Rotating before bounding: ten Majorana fermions with eight couplings

The γᵢ are Hermitian, with γᵢγⱼ + γⱼγᵢ = 2δᵢⱼ, and act on 32 states, of both fermion parities. A string is a Hermitian product such as iγ₁γ₂, and squares to 1. Enclose the lowest eigenvalue E₀ of
  (a) H = −iγ₃γ₇ − iγ₄γ₁₀ + γ₁γ₂γ₃γ₁₀ + γ₁γ₂γ₄γ₅ + γ₁γ₂γ₈γ₉ + γ₂γ₄γ₉γ₁₀ + γ₂γ₈γ₉γ₁₀ + γ₃γ₄γ₆γ₉
  (b) H = −iγ₃γ₇ − 3iγ₄γ₁₀ − 2γ₁γ₂γ₃γ₁₀ + 2γ₁γ₂γ₄γ₅ + 3γ₁γ₂γ₈γ₉ + γ₂γ₄γ₉γ₁₀ − 2γ₂γ₈γ₉γ₁₀ + 3γ₃γ₄γ₆γ₉

Bounds, including intermediate ones, are rounded outwards (lower ones down, upper ones up). Percentages come from the rounded numbers as printed.

(a) A sum Σ aP of mutually anticommuting strings squares to Σ a², so it is at least −√(Σ a²). Splitting the terms into such groups,
  γ₁γ₂γ₄γ₅ + γ₃γ₄γ₆γ₉ − iγ₄γ₁₀ + γ₂γ₈γ₉γ₁₀ ≥ −√(1 + 1 + 1 + 1) = −2
  −iγ₃γ₇ + γ₁γ₂γ₃γ₁₀ ≥ −√(1 + 1) = −√2
  γ₁γ₂γ₈γ₉ + γ₂γ₄γ₉γ₁₀ ≥ −2 (term by term)
and E₀ ≥ −4 − √2 ≥ −5.4143.

A unitary U = exp(iθG/2) keeps the spectrum but changes this bound, so G and θ can be chosen to improve it. A string P that anticommutes with G becomes U†PU = cP + i·sPG, where c = cos θ and s = sin θ. G = iγ₁γ₁₀ with c = 0.6, s = −0.8 sends
  −iγ₄γ₁₀ → −(3i/5)γ₄γ₁₀ − (4i/5)γ₁γ₄, γ₁γ₂γ₄γ₅ → 0.6γ₁γ₂γ₄γ₅ − 0.8γ₂γ₄γ₅γ₁₀, γ₁γ₂γ₈γ₉ → 0.6γ₁γ₂γ₈γ₉ − 0.8γ₂γ₈γ₉γ₁₀, γ₂γ₄γ₉γ₁₀ → 0.6γ₂γ₄γ₉γ₁₀ + 0.8γ₁γ₂γ₄γ₉, γ₂γ₈γ₉γ₁₀ → 0.6γ₂γ₈γ₉γ₁₀ + 0.8γ₁γ₂γ₈γ₉
and gives H′ = −iγ₃γ₇ − (3i/5)γ₄γ₁₀ − (4i/5)γ₁γ₄ + γ₁γ₂γ₃γ₁₀ + 0.6γ₁γ₂γ₄γ₅ − 0.8γ₂γ₄γ₅γ₁₀ + 1.4γ₁γ₂γ₈γ₉ − 0.2γ₂γ₈γ₉γ₁₀ + 0.6γ₂γ₄γ₉γ₁₀ + 0.8γ₁γ₂γ₄γ₉ + γ₃γ₄γ₆γ₉.

Grouping again,
  −(4i/5)γ₁γ₄ + γ₃γ₄γ₆γ₉ + 1.4γ₁γ₂γ₈γ₉ − 0.8γ₂γ₄γ₅γ₁₀ ≥ −2.06
  0.6γ₁γ₂γ₄γ₅ + 0.8γ₁γ₂γ₄γ₉ − (3i/5)γ₄γ₁₀ ≥ −1.167
  −iγ₃γ₇ + γ₁γ₂γ₃γ₁₀ ≥ −1.415
  0.6γ₂γ₄γ₉γ₁₀ − 0.2γ₂γ₈γ₉γ₁₀ ≥ −0.633
so E₀ ≥ −5.275.

For an upper bound, use the original H and start from the uniform mixture with iγ₃γ₇ = iγ₁γ₈ = iγ₄γ₁₀ = 1, iγ₂γ₉ = −1. Apply U in turn for
  G = γ₁γ₂γ₅γ₁₀, c₁ = 21/29, s₁ = 20/29
  G = γ₁γ₂γ₇γ₁₀, c₂ = 15/17, s₂ = −8/17
  G = iγ₄γ₈, c₃ = 24/25, s₃ = 7/25
  G = iγ₁γ₂γ₃γ₄γ₆γ₈, c₄ = 24/25, s₄ = 7/25
Only products of the fixed strings have nonzero means in the starting state, so ⟨iγ₃γ₇⟩ = c₂c₄ = 72/85, ⟨iγ₄γ₁₀⟩ = c₁c₂c₃c₄ = 36288/61625, ⟨γ₁γ₂γ₃γ₁₀⟩ = s₂c₄ = −192/425, ⟨γ₁γ₂γ₄γ₅⟩ = −s₁c₃c₄ = −2304/3625, ⟨γ₁γ₂γ₈γ₉⟩ = −c₃c₄ = −576/625, ⟨γ₂γ₄γ₉γ₁₀⟩ = −c₃ = −24/25, ⟨γ₂γ₈γ₉γ₁₀⟩ = −s₃ = −7/25, ⟨γ₃γ₄γ₆γ₉⟩ = −c₃s₄ = −168/625. This gives ⟨H⟩ = −72/85 − 36288/61625 − 192/425 − 2304/3625 − 576/625 − 24/25 − 7/25 − 168/625 ≤ −4.9536.

Hence −5.275 ≤ E₀ ≤ −4.9536, a gap of 6.5% of the trial energy's depth below the spectrum's mean (at 0). Numerically (uncertified) E₀ ≈ −5.0057, so the lower bound has 84% of the slack.

(b) Grouping the terms,
  2γ₁γ₂γ₄γ₅ + 3γ₃γ₄γ₆γ₉ − 3iγ₄γ₁₀ − 2γ₂γ₈γ₉γ₁₀ ≥ −√(4 + 9 + 9 + 4) = −√26
  −iγ₃γ₇ − 2γ₁γ₂γ₃γ₁₀ ≥ −√(1 + 4) = −√5
  3γ₁γ₂γ₈γ₉ + γ₂γ₄γ₉γ₁₀ ≥ −4 (term by term)
and E₀ ≥ −4 − √5 − √26 ≥ −11.3351.

G = γ₁γ₂γ₃γ₄ with c = 0.6, s = 0.8 sends
  −iγ₃γ₇ → −(3i/5)γ₃γ₇ + 0.8γ₁γ₂γ₄γ₇, −3iγ₄γ₁₀ → −(9i/5)γ₄γ₁₀ − 2.4γ₁γ₂γ₃γ₁₀, −2γ₁γ₂γ₃γ₁₀ → −1.2γ₁γ₂γ₃γ₁₀ + (8i/5)γ₄γ₁₀, 2γ₁γ₂γ₄γ₅ → 1.2γ₁γ₂γ₄γ₅ + (8i/5)γ₃γ₅, −2γ₂γ₈γ₉γ₁₀ → −1.2γ₂γ₈γ₉γ₁₀ + (8i/5)γ₁γ₃γ₄γ₈γ₉γ₁₀
and gives H′ = −(3i/5)γ₃γ₇ + 0.8γ₁γ₂γ₄γ₇ − (i/5)γ₄γ₁₀ − 3.6γ₁γ₂γ₃γ₁₀ + 1.2γ₁γ₂γ₄γ₅ + (8i/5)γ₃γ₅ + 3γ₁γ₂γ₈γ₉ + γ₂γ₄γ₉γ₁₀ − 1.2γ₂γ₈γ₉γ₁₀ + (8i/5)γ₁γ₃γ₄γ₈γ₉γ₁₀ + 3γ₃γ₄γ₆γ₉.

Grouping again,
  (8i/5)γ₃γ₅ − (3i/5)γ₃γ₇ + 3γ₃γ₄γ₆γ₉ − 3.6γ₁γ₂γ₃γ₁₀ + (8i/5)γ₁γ₃γ₄γ₈γ₉γ₁₀ ≥ −5.239
  1.2γ₁γ₂γ₄γ₅ + 0.8γ₁γ₂γ₄γ₇ − (i/5)γ₄γ₁₀ ≥ −1.457
  3γ₁γ₂γ₈γ₉ − 1.2γ₂γ₈γ₉γ₁₀ ≥ −3.232
  γ₂γ₄γ₉γ₁₀ ≥ −1
so E₀ ≥ −10.928.

For an upper bound, use the original H and start from the uniform mixture with iγ₃γ₇ = iγ₁γ₈ = iγ₄γ₁₀ = 1, iγ₂γ₉ = −1. Apply U in turn for
  G = γ₄γ₆γ₇γ₉, c₁ = 12/13, s₁ = −5/13
  G = γ₁γ₂γ₅γ₁₀, c₂ = 4/5, s₂ = 3/5
  G = γ₁γ₂γ₇γ₁₀, c₃ = 15/17, s₃ = 8/17
  G = iγ₁γ₁₀, c₄ = 24/25, s₄ = 7/25
Then ⟨iγ₃γ₇⟩ = c₁c₃ = 180/221, ⟨iγ₄γ₁₀⟩ = c₁c₂c₃c₄ = 3456/5525, ⟨γ₁γ₂γ₃γ₁₀⟩ = c₁s₃ = 96/221, ⟨γ₁γ₂γ₄γ₅⟩ = −c₁s₂c₄ = −864/1625, ⟨γ₁γ₂γ₈γ₉⟩ = −c₁c₄ = −288/325, ⟨γ₂γ₄γ₉γ₁₀⟩ = −c₄ = −24/25, ⟨γ₂γ₈γ₉γ₁₀⟩ = c₁s₄ = 84/325, ⟨γ₃γ₄γ₆γ₉⟩ = s₁ = −5/13. This gives ⟨H⟩ = −180/221 − 3·(3456/5525) − 2·(96/221) + 2·(−864/1625) + 3·(−288/325) − 24/25 − 2·(84/325) + 3·(−5/13) ≤ −9.9124.

Hence −10.928 ≤ E₀ ≤ −9.9124, a gap of 10% of the trial energy's depth below the spectrum's mean (at 0). Numerically E₀ ≈ −10.1414, so the lower bound has 77% of the slack.